A lower bound from an effective Hamiltonian: H₆²⁺ as a regular octahedron with edges of 1.60 Å

H₆²⁺, as a regular octahedron (1 opposite 3, 2 opposite 4) with edges of 1.60 Å. We keep all 4 electrons, in 6 localized RHF/cc-pVDZ orbitals. Filled in the mean field: 1 = σ(H1–H2–H6), 2 = σ(H3–H4–H5). Empty: 3 = s(H1) − s(H2) + s(H6), 4 = σ*(H1–H6), 5 = s(H3) − s(H4) + s(H5), 6 = σ*(H3–H5).
H = Σ h_pq E_pq + ½ Σ (pq|rs) (E_pq E_rs − δ_qr E_ps), where E_pq = a†_p↑ a_q↑ + a†_p↓ a_q↓. It is defined by these rounded integrals, in millihartree, with h_pq = h_qp and (pq|rs) = (qp|rs) = (rs|pq). Any others are small, and are set to zero.
h11 = −2165, h22 = −2165, h33 = −1858, h44 = −1858, h55 = −1858, h66 = −1858, h12 = −188, h35 = 104, h46 = 104
(11|11) = 478, (11|22) = 299, (11|33) = 454, (11|44) = 454, (11|55) = 286, (11|66) = 286, (22|22) = 478, (22|33) = 286, (22|44) = 286, (22|55) = 454, (22|66) = 454, (33|33) = 536, (33|44) = 378, (33|55) = 266, (33|66) = 289, (44|44) = 536, (44|55) = 289, (44|66) = 266, (55|55) = 536, (55|66) = 378, (66|66) = 536
(12|12) = 6, (13|13) = 131, (14|14) = 131, (25|25) = 131, (26|26) = 131, (34|34) = 79, (56|56) = 79
(11|12) = 13, (22|12) = 13, (33|12) = 11, (33|13) = −99, (33|25) = 19, (33|35) = 5, (44|12) = 11, (44|13) = 99, (44|25) = −19, (44|46) = 5, (55|12) = 11, (55|13) = 19, (55|25) = −99, (55|35) = 5, (66|12) = 11, (66|13) = −19, (66|25) = 99, (66|46) = 5
(13|25) = −30, (13|35) = −4, (13|46) = 4, (14|26) = −30, (14|34) = 99, (14|36) = 4, (14|45) = 4, (14|56) = −19, (25|35) = −4, (25|46) = 4, (26|34) = −19, (26|36) = 4, (26|45) = 4, (26|56) = 99, (34|56) = −11

The aim is a lower bound on the lowest singlet level of one symmetry from a small matrix. The search is for the few configurations that have to be treated exactly. The exact low levels and their states were computed first, by diagonalization. No proof relies on them, but they were used to pose the problem, and help to choose the symmetry, where to start, which bounds to try or keep and when to stop. A ket such as |2ud000⟩ is the normalized, spin-adapted configuration with those occupations n1, n2, …, where u and d are single electrons that raise and lower the running spin by ½ (Condon–Shortley phases, creators in orbital order). Numbers are shown rounded, so 0.00 need not be exactly zero, and bounds are rounded outwards. Any number whose inputs aren't all shown comes from unrounded values, and a list of the lowest or largest may stop within a tie.

Setting up
Every term of H conserves the parity of n4 + n6. E₁ ≤ E₂ ≤ … are the levels of H on the 57 singlet configurations of 4 electrons with n4 + n6 even.
Measure energies from ⟨220000|H|220000⟩ = 2h11 + 2h22 + (11|11) + (22|22) + 4(11|22) − 2(12|12) = −2·2165 − 2·2165 + 478 + 478 + 4·299 − 2·6 = −6520. The mean field of |220000⟩, F_pq = h_pq + Σ_r n_r [(pq|rr) − ½(pr|rq)], has F11 = −1095, F22 = −1095, F33 = −509, F44 = −509, F55 = −509, F66 = −509, F12 = −162, F35 = 104 and F46 = 104.
The lowest diagonal energies:
  |220000⟩ at 0
  ⟨2ud000|H|2ud000⟩ = F33 − F22 − (22|33) = −509 + 1095 − 286 = 300
  ⟨u200d0|H|u200d0⟩ = F55 − F11 − (11|55) = −509 + 1095 − 286 = 300
  |2u00d0⟩ at 394, |u2d000⟩ at 394

Round 1
Gershgorin's theorem, with positive weights w, comes from a square (w_g c_f ± w_f c_g)² in the amplitudes of each two coupled configurations. Outside a chosen model space, it puts H above the diagonal matrix G_f = H_ff − R_f/w_f, with R_f = Σ |H_fg| w_g over the others outside. If the model space has m configurations, then by min-max level m + 1 is at least the lowest row G_f.
Take |220000⟩ as the model space. To reach a target t, start at w = 1 and keep raising each weight to the first whole number above R_f/(H_ff − t).
Take the target t = −430, the best for the fold below of ten that were tried, each raised by bisection as far as limited weights allow. Eight rows fall short, the worst needing 1064/824 = 1.3 for |u2d000⟩, 1474/824 = 1.8 for |udu0d0⟩ and 1418/824 = 1.7 for |ud0u0d⟩. The weights settle at 8 for |udu0d0⟩ and |ud0u0d⟩; 6 for |2u00d0⟩ and |u2d000⟩; 2 to 5 for 49 more; 1 elsewhere. For example:
  |udu0d0⟩: 394 − (227·5 to |uud0d0⟩ + 216·4 to |20u0d0⟩ + 3992 to 28 others)/8 = −355
Let i and j run over a model space, and on the span of the other configurations let H be at least a diagonal matrix with entries b_f > e. Completing the square in their amplitudes folds them into the effective Hamiltonian M_ij = H_ij − Σ_f H_if H_fj/(b_f − e) (Löwdin's partitioning). As H − e has no more negative eigenvalues than M − e, and M falls as e rises, level k is at least the lesser of e and M's k-th eigenvalue.
Fold into |220000⟩, with b_f = G_f and e = −431. This e is a round value near the best one, which was found numerically. The largest terms:
  |200020⟩: coupling 131; H_ff = 632, b_f − e = 213
  |200002⟩: coupling 131; H_ff = 632, b_f − e = 174
  |022000⟩: coupling 131; H_ff = 632, b_f − e = 202
  |020200⟩: coupling 131; H_ff = 632, b_f − e = 165
Then:
  M11 = 0 − 131²/165 − 131²/174 − 131²/202 − … = −432.2
So E₁ ≥ −432.2.
A configuration with the coupling v to M's eigenvector costs the bound v²/(b_f − e), against a second-order estimate of v²/(H_ff − e). Moving it into the model space should save about the difference, but moving in a low configuration may instead raise every b_f.
Candidates:
  |200002⟩: H_ff = 632, v = 131, cost 98, estimate 16
  |udu0d0⟩: H_ff = 394, v = 30, cost 12, estimate 1.1
  |ud0u0d⟩: H_ff = 394, v = 30, cost 10, estimate 1.1
  |020200⟩: H_ff = 632, v = 131, cost 104, estimate 16
Moving in each one, with a new scan of the targets for each:
  |200002⟩, with t = 0.3 H_ff − 500: E₁ ≥ −448
  |udu0d0⟩, with t = −400: E₁ ≥ −512
  |ud0u0d⟩, with t = −390: E₁ ≥ −490
  |020200⟩, with t = 0.3 H_ff − 500: E₁ ≥ −449

Round 2
Take |220000⟩ and |200002⟩ as the model space.
Take the target t = 0.3 H_ff − 500. 21 rows fall short, the worst needing 1064/776 = 1.4 for |u2d000⟩, 1474/776 = 1.9 for |udu0d0⟩ and 1388/776 = 1.8 for |ud0u0d⟩. The weights settle at 38 for |udu0d0⟩; 33 for |ud0u0d⟩; 29 for |u2d000⟩; 24 for |2u00d0⟩ and |uud0d0⟩; 23 for |022000⟩; 4 to 22 for 49 more. For example:
  |udu0d0⟩: 394 − (227·24 to |uud0d0⟩ + 216·21 to |02u0d0⟩ + 19316 to 28 others)/38 = −377
Fold into |220000⟩ and |200002⟩, with b_f = 0.3 H_ff − 500 and e = −448. The largest terms:
  |2u00d0⟩: couplings 0, 140; H_ff = 394, b_f − e = 66
  |200u0d⟩: couplings 0, 154; H_ff = 567, b_f − e = 118
  |200020⟩: couplings 131, 79; H_ff = 632, b_f − e = 138
  |ud0002⟩: couplings 0, −216; H_ff = 664, b_f − e = 147
  |022000⟩: couplings 131, 0; H_ff = 632, b_f − e = 138
Then:
  M11 = 0 − 131²/138 − 131²/138 − 131²/138 − … = −439.6
  M22 = 632 − 216²/147 − 140²/66 − 154²/118 − … = −384.4
  M12 = 131 − 131·79/137.6 − 51.96·52/141.2 − 30·30/66.2 = 23.1
M's lower triangle:
  |220000⟩: −439.6
  |200002⟩: 23.1, −384.4
Its eigenvalues are −448.0 and −376.0. So E₁ ≥ −448.
The eigenvector for E₁ is (0.94, −0.34). Candidates:
  |200020⟩: H_ff = 632, v = 96.2, cost 67, estimate 8.6
  |udu0d0⟩: H_ff = 394, v = 28.2, cost 12, estimate 0.94
  |ud0u0d⟩: H_ff = 394, v = 18, cost 4.9, estimate 0.38
  |022000⟩: H_ff = 632, v = 123, cost 110, estimate 14
  |020200⟩: H_ff = 632, v = 123, cost 110, estimate 14
Moving in each pair, with a new scan of the targets for each:
  |200020⟩ and |udu0d0⟩, with t = −350: E₁ ≥ −485
  |200020⟩ and |ud0u0d⟩, with t = −350: E₁ ≥ −491
  |200020⟩ and |022000⟩, with t = 0.2 H_ff − 390: E₁ ≥ −421
  |200020⟩ and |020200⟩, with t = −370: E₁ ≥ −412
  |udu0d0⟩ and |ud0u0d⟩, with t = −270: E₁ ≥ −434
  |udu0d0⟩ and |022000⟩, with t = −350: E₁ ≥ −487
  |udu0d0⟩ and |020200⟩, with t = −300: E₁ ≥ −429
  |ud0u0d⟩ and |022000⟩, with t = −340: E₁ ≥ −421
  |ud0u0d⟩ and |020200⟩, with t = −350: E₁ ≥ −427
  |022000⟩ and |020200⟩, with t = −360: E₁ ≥ −398

Round 3
Take |220000⟩, |200002⟩, |022000⟩ and |020200⟩ as the model space.
Take the target t = −360. Eight rows fall short, the worst needing 909/754 = 1.2 for |2u00d0⟩, 1444/754 = 1.9 for |udu0d0⟩ and 1358/754 = 1.8 for |ud0u0d⟩. The weights settle at 8 for |udu0d0⟩ and |ud0u0d⟩; 6 for |2u00d0⟩; 2 to 5 for 48 more; 1 elsewhere. For example:
  |udu0d0⟩: 394 − (227·5 to |uud0d0⟩ + 216·5 to |20u0d0⟩ + 3808 to 27 others)/8 = −359
Fold into |220000⟩, |200002⟩, |022000⟩ and |020200⟩, with b_f = G_f and e = −398. The largest terms:
  |200u0d⟩: couplings 0, 154, 0, 0; H_ff = 567, b_f − e = 157
  |200020⟩: couplings 131, 79, 0, 0; H_ff = 632, b_f − e = 60
  |u2d000⟩: couplings 0, 0, −140, 140; H_ff = 394, b_f − e = 93
  |ud2000⟩: couplings 0, 0, −216, 0; H_ff = 664, b_f − e = 245
  |ud0200⟩: couplings 0, 0, 0, −216; H_ff = 664, b_f − e = 245
  |ud0002⟩: couplings 0, −216, 0, 0; H_ff = 664, b_f − e = 251
Then:
  M11 = 0 − 131²/60 − 30²/39 − 52²/158 − … = −352.1
  M22 = 632 − 216²/251 − 154²/157 − 140²/139 − … = −75.6
  M33 = 632 − 140²/93 − 216²/245 − 154²/160 − … = −54.9
  M44 = 632 − 140²/93 − 216²/245 − 154²/175 − … = −68.7
  M34 = 79 + 140·140/93 − 33·33/98 − 19·19/204 + … = 278.1
M's lower triangle:
  |220000⟩: −352.06
  |200002⟩: −66.4, −75.6
  |022000⟩: 90.8, −36.1, −54.9
  |020200⟩: 107.4, −68.1, 278.1, −68.7
Its eigenvalues are −393.9, −340.7, −87.6 and 271.0. So E₁ ≥ −398.

A trial state for E₁
Let ψ be the normalized lowest state in a trial space of selected configurations, with the mean μ (an upper bound), the residual r = (H − μ)ψ and the variance σ² = |r|². Select |220000⟩, |200002⟩, |022000⟩ and |020200⟩. Then μ = −68.5 and σ² = 27900. Here ψ = 0.96|220000⟩ − 0.18|200002⟩ − 0.16|022000⟩ − 0.16|020200⟩.

Result
So E₁ lies in [−398, −68.5], a window of 329.5. Diagonalization gives E₁ = −116.1 and E₂ = −111 (computed).

A second case: 3 electrons in a doublet, with the same Hamiltonian

The aim is a lower bound on the lowest doublet level of one symmetry from a small matrix. The search is for the few configurations that have to be treated exactly. Again the exact levels and states were used to pose the problem, and help to choose the symmetry, where to start, which bounds to try or keep and when to stop.

Setting up
Every term of H conserves the parity of n4 + n6. E₁ ≤ E₂ ≤ … are the levels of H on the 36 doublet configurations of 3 electrons with n4 + n6 even.
Measure energies from ⟨2u0000|H|2u0000⟩ = 2h11 + h22 + (11|11) + 2(11|22) − (12|12) = −2·2165 − 2165 + 478 + 2·299 − 6 = −5425. The mean field of |2u0000⟩ has F11 = −1391, F22 = −1334, F33 = −795, F44 = −795, F55 = −897.5, F66 = −897.5, F12 = −168.5, F35 = 104 and F46 = 104.
The lowest diagonal energies:
  |2u0000⟩ at 0
  ⟨u20000|H|u20000⟩ = F22 − F11 + ½(22|22) − (11|22) + ½(12|12) = −1334 + 1391 + ½·478 − 299 + ½·6 = 0 (σ(H1–H2–H6) → σ(H3–H4–H5))
  ⟨udu000|H|udu000⟩ = F33 − F11 − (11|33) + 1.5(12|12) + ½(13|13) = −795 + 1391 − 454 + 1.5·6 + ½·131 = 216.5
  |ud00u0⟩ at 216.5, |2000u0⟩ at 287, |02u000⟩ at 287

Round 1
Take |2u0000⟩ as the model space.
Take the target t = −340, the best for the fold below of ten that were tried, each raised by bisection as far as limited weights allow. Five rows fall short, the worst needing 970/556.5 = 1.7 for |udu000⟩, 959/556.5 = 1.7 for |ud00u0⟩ and 743/627 = 1.2 for |02u000⟩. The weights settle at 8 for |udu000⟩ and |ud00u0⟩; 6 for |2000u0⟩ and |02u000⟩; 2 to 4 for 31 more. For example:
  |udu000⟩: 216.5 − (232·6 to |02u000⟩ + 232·4 to |20u000⟩ + 2102 to 16 others)/8 = −336
Fold into |2u0000⟩, with b_f = G_f and e = −403. This e is a round value near the best one, which was found numerically. The largest terms:
  |u20000⟩: coupling 162; H_ff = 0, b_f − e = 120
  |u0d0u0⟩: coupling −42; H_ff = 681, b_f − e = 107
  |0u2000⟩: coupling 131; H_ff = 652, b_f − e = 215
  |0u0200⟩: coupling 131; H_ff = 652, b_f − e = 216
Then:
  M11 = 0 − 162²/120 − 131²/215 − 131²/216 − … = −405.91
So E₁ ≥ −406.
Candidates:
  |u20000⟩: H_ff = 0, v = 162, cost 219, estimate 65
  |udu000⟩: H_ff = 216.5, v = 0, cost 0, estimate 0
  |ud00u0⟩: H_ff = 216.5, v = 0, cost 0, estimate 0
  |0u2000⟩: H_ff = 652, v = 131, cost 80, estimate 16
  |0u0200⟩: H_ff = 652, v = 131, cost 80, estimate 16
Moving in each pair, with a new scan of the targets for each:
  |u20000⟩ and |udu000⟩, with t = −350: E₁ ≥ −399
  |u20000⟩ and |ud00u0⟩, with t = −370: E₁ ≥ −395
  |u20000⟩ and |0u2000⟩, with t = −340: E₁ ≥ −348
  |u20000⟩ and |0u0200⟩, with t = −340: E₁ ≥ −349
  |udu000⟩ and |ud00u0⟩, with t = −190: E₁ ≥ −361
  |udu000⟩ and |0u2000⟩, with t = −260: E₁ ≥ −401
  |udu000⟩ and |0u0200⟩, with t = −260: E₁ ≥ −401
  |ud00u0⟩ and |0u2000⟩, with t = 0.2 H_ff − 250: E₁ ≥ −406
  |ud00u0⟩ and |0u0200⟩, with t = 0.2 H_ff − 260: E₁ ≥ −413
  |0u2000⟩ and |0u0200⟩, with t = −330: E₁ ≥ −357

Round 2
Take |2u0000⟩, |u20000⟩ and |0u2000⟩ as the model space.
Take the target t = −340. Four rows fall short, the worst needing 900/556.5 = 1.6 for |udu000⟩, 956/556.5 = 1.7 for |ud00u0⟩ and 743/627 = 1.2 for |02u000⟩. The weights settle at 8 for |udu000⟩ and |ud00u0⟩; 6 for |2000u0⟩ and |02u000⟩; 2 to 4 for 26 more; 1 elsewhere. For example:
  |udu000⟩: 216.5 − (232·6 to |02u000⟩ + 232·4 to |20u000⟩ + 1862 to 15 others)/8 = −306
Fold into |2u0000⟩, |u20000⟩ and |0u2000⟩, with b_f = G_f and e = −348. The largest terms:
  |uud000⟩: couplings 0, 0, 121; H_ff = 335.5, b_f − e = 133
  |udu000⟩: couplings 0, 0, 70; H_ff = 216.5, b_f − e = 42
  |u02000⟩: couplings 0, 0, −166; H_ff = 857, b_f − e = 88
  |0uu0d0⟩: couplings 0, 37, 133; H_ff = 615.5, b_f − e = 99
  |0u0200⟩: couplings 131, 0, 79; H_ff = 652, b_f − e = 240
Then:
  M11 = 0 − 131²/239.7 − 42.43²/120.8 − 42.4²/238 = −94.1
  M22 = 0 − 131²/196 − 131²/214 − 37²/99 − … = −192.8
  M33 = 652 − 166²/88 − 133²/99 − 70²/42 − … = −155.6
  M13 = 131 − 131·79/240 − 42.4·42.4/238 = 80.3
  M23 = 0 − 36.7·133.5/99 + 21·77/125 = −36.6
M's lower triangle:
  |2u0000⟩: −94.06
  |u20000⟩: 162.0, −192.8
  |0u2000⟩: 80.3, −36.6, −155.6
Its eigenvalues are −345.1, −133.8 and 36.4. So E₁ ≥ −348.
The eigenvector for E₁ is (−0.58, 0.71, 0.39). Candidates:
  |udu000⟩: H_ff = 216.5, v = 27, cost 17, estimate 1.3
  |ud00u0⟩: H_ff = 216.5, v = 1.1, cost 0.083, estimate 0.002
  |u02000⟩: H_ff = 857, v = −64, cost 46, estimate 3.4
  |u00002⟩: H_ff = 652, v = 94, cost 45, estimate 8.8
  |0uu0d0⟩: H_ff = 615.5, v = 78, cost 61, estimate 6.3
Moving in each pair, with a new scan of the targets for each:
  |udu000⟩ and |ud00u0⟩, with t = −60: E₁ ≥ −335
  |udu000⟩ and |u02000⟩, with t = −240: E₁ ≥ −385
  |udu000⟩ and |u00002⟩, with t = −300: E₁ ≥ −367
  |udu000⟩ and |0uu0d0⟩, with t = −240: E₁ ≥ −389
  |ud00u0⟩ and |u02000⟩, with t = 0.2 H_ff − 240: E₁ ≥ −398
  |ud00u0⟩ and |u00002⟩, with t = −310: E₁ ≥ −367
  |ud00u0⟩ and |0uu0d0⟩, with t = −230: E₁ ≥ −378
  |u02000⟩ and |u00002⟩, with t = 0.3 H_ff − 360: E₁ ≥ −323
  |u02000⟩ and |0uu0d0⟩, with t = 0.4 H_ff − 410: E₁ ≥ −337
  |u00002⟩ and |0uu0d0⟩, with t = 0.3 H_ff − 350: E₁ ≥ −313

Round 3
Take |2u0000⟩, |u20000⟩, |0u2000⟩, |u00002⟩ and |0uu0d0⟩ as the model space.
Take the target t = 0.3 H_ff − 350. Five rows fall short, the worst needing 897/502 = 1.8 for |udu000⟩, 886/502 = 1.8 for |ud00u0⟩ and 724/551 = 1.3 for |2000u0⟩. The weights settle at 38 for |udu000⟩ and |ud00u0⟩; 28 for |2000u0⟩; 27 for |02u000⟩; 21 for |20u000⟩; 20 for |0200u0⟩; 5 to 16 for 25 more. For example:
  |udu000⟩: 216.5 − (232·27 to |02u000⟩ + 232·21 to |20u000⟩ + 7922 to 14 others)/38 = −285
Fold into |2u0000⟩, |u20000⟩, |0u2000⟩, |u00002⟩ and |0uu0d0⟩, with b_f = 0.3 H_ff − 350 and e = −313. The largest terms:
  |uud000⟩: couplings 0, 0, 121, 4.9, 4; H_ff = 335.5, b_f − e = 64
  |udu000⟩: couplings 0, 0, 70, −2.8, 0; H_ff = 216.5, b_f − e = 28
  |uu00d0⟩: couplings 0, 0, 4.9, 121, −19; H_ff = 335.5, b_f − e = 64
  |u0u0d0⟩: couplings 0, 0, 0, 0, −166; H_ff = 419, b_f − e = 89
  |u00u0d⟩: couplings 0, 0, 0, 133, 0; H_ff = 419, b_f − e = 89
  |0ud0u0⟩: couplings 0, 21, −77, 0, 113; H_ff = 484.5, b_f − e = 108
Then:
  M11 = 0 − 131²/158.6 − 42.4²/167 − 42.4²/167 = −129.7
  M22 = 0 − 131²/159 − 37²/148 − 21²/108 − … = −125.7
  M33 = 652 − 121²/64 − 70²/28 − 166²/220 − … = 5.5
  M44 = 652 − 121²/64 − 133²/89 − 70²/28 − … = −178.6
  M24 = 131 − 131·79/158.6 − 36.74·36.74/147.65 − 21.21·21.2/108.3 = 52.45
M's lower triangle:
  |2u0000⟩: −129.7
  |u20000⟩: 162.0, −125.7
  |0u2000⟩: 55.0, 15.1, 5.5
  |u00002⟩: −19.5, 52.5, −5.8, −178.65
  |0uu0d0⟩: 0.0, −13.1, 205.68, 4.4, −21.9
Its eigenvalues are −311.6, −223.6, −158.0, 37.9 and 204.7. So E₁ ≥ −313.
The eigenvector for E₁ is (−0.66, 0.66, 0.10, −0.35, −0.03). Candidates:
  |udu000⟩: H_ff = 216.5, v = 7.9, cost 2.2, estimate 0.12
  |uu00d0⟩: H_ff = 335.5, v = −41.48, cost 27, estimate 2.65
  |ud00u0⟩: H_ff = 216.5, v = 25, cost 22, estimate 1.2
  |u00u0d⟩: H_ff = 419, v = −47, cost 25, estimate 3.0
  |0u0200⟩: H_ff = 652, v = −78, cost 38, estimate 6.3
Moving in each pair, with a new scan of the targets for each:
  |udu000⟩ and |uu00d0⟩, with t = −180: E₁ ≥ −325
  |udu000⟩ and |ud00u0⟩, with t = 10: E₁ ≥ −295
  |udu000⟩ and |u00u0d⟩, with t = −300: E₁ ≥ −360
  |udu000⟩ and |0u0200⟩, with t = −210: E₁ ≥ −354
  |uu00d0⟩ and |ud00u0⟩, with t = −200: E₁ ≥ −305
  |uu00d0⟩ and |u00u0d⟩, with t = −280: E₁ ≥ −309
  |uu00d0⟩ and |0u0200⟩, with t = −260: E₁ ≥ −299
  |ud00u0⟩ and |u00u0d⟩, with t = −210: E₁ ≥ −357
  |ud00u0⟩ and |0u0200⟩, with t = −300: E₁ ≥ −350
  |u00u0d⟩ and |0u0200⟩, with t = −290: E₁ ≥ −287

Round 4
Take |2u0000⟩, |u20000⟩, |0u2000⟩, |u00002⟩, |0uu0d0⟩, |u00u0d⟩ and |0u0200⟩ as the model space.
Take the target t = −290. Four rows fall short, the worst needing 811/506.5 = 1.6 for |udu000⟩, 880/506.5 = 1.7 for |ud00u0⟩ and 724/577 = 1.3 for |2000u0⟩. The weights settle at 6 for |udu000⟩ and |ud00u0⟩; 4 for |2000u0⟩ and |02u000⟩; 3 for |uud000⟩, |uu00d0⟩, |20u000⟩ and |0200u0⟩; 2 for |u00020⟩; 1 elsewhere. For example:
  |udu000⟩: 216.5 − (232·4 to |02u000⟩ + 232·3 to |20u000⟩ + 1161 to 12 others)/6 = −248
Fold into |2u0000⟩, |u20000⟩, |0u2000⟩, |u00002⟩, |0uu0d0⟩, |u00u0d⟩ and |0u0200⟩, with b_f = G_f and e = −287. The largest terms:
  |uud000⟩: couplings 0, 0, 121, 4.9, 4, −9.5, −121; H_ff = 335.5, b_f − e = 198
  |udu000⟩: couplings 0, 0, 70, −2.8, 0, 16, −70; H_ff = 216.5, b_f − e = 39
  |ud00u0⟩: couplings 0, 0, 2.8, −70, 0, −3.5, −2.8; H_ff = 216.5, b_f − e = 17
  |u0u0d0⟩: couplings 0, 0, 0, 0, −166, −11, 0; H_ff = 419, b_f − e = 117
  |u0d0u0⟩: couplings −42, 0, −42, 0, 0, 0, 0; H_ff = 681, b_f − e = 23
  |0ud0u0⟩: couplings 0, 21, −77, 0, 113, 0, 0; H_ff = 484.5, b_f − e = 108
  |0u0u0d⟩: couplings 0, 37, 0, 37, −11, −166, 133; H_ff = 615.5, b_f − e = 230
Then:
  M11 = 0 − 42.43²/23.3 − 42.4²/245 = −84.6
  M22 = 0 − 131²/291 − 21²/60 − 37²/230 − … = −76.5
  M33 = 652 − 70²/39 − 42²/23 − 121²/198 − … = 241.8
  M44 = 652 − 70²/17 − 121²/127 − 166²/431 − … = 109.0
  M37 = 79 + 70·70/39 + 121·121/198 − 27·27/482 + … = 276.5
M's lower triangle:
  |2u0000⟩: −84.6
  |u20000⟩: 162.0, −76.5
  |0u2000⟩: 53.8, 15.1, 241.8
  |u00002⟩: −13.3, 82.1, 8.0, 109.0
  |0uu0d0⟩: 0.0, −0.3, 207.5, −11.1, −139.1
  |u00u0d⟩: 0.0, 26.5, −22.7, 146.6, −20.4, 257.2
  |0u0200⟩: 123.7, 5.9, 276.5, −17.8, 8.7, 158.6, 207.9
Its lowest eigenvalues are −277.0, −259.0, −85.5, 72.7 and 104.9. So E₁ ≥ −287.

A trial state for E₁
Select |2u0000⟩, |u20000⟩, |0u2000⟩, |u00002⟩, |0uu0d0⟩, |u00u0d⟩ and |0u0200⟩. Then μ = −193.2 and σ² = 10300. Here ψ = 0.71|2u0000⟩ − 0.68|u20000⟩ + 0.11|u00002⟩ − 0.11|0u2000⟩ − 0.10|0u0200⟩ + 0.05|0uu0d0⟩ − 0.02|u00u0d⟩.

Result
So E₁ lies in [−287, −193.2], a window of 93.8. Diagonalization gives E₁ = −205.7 and E₂ = −190 (computed).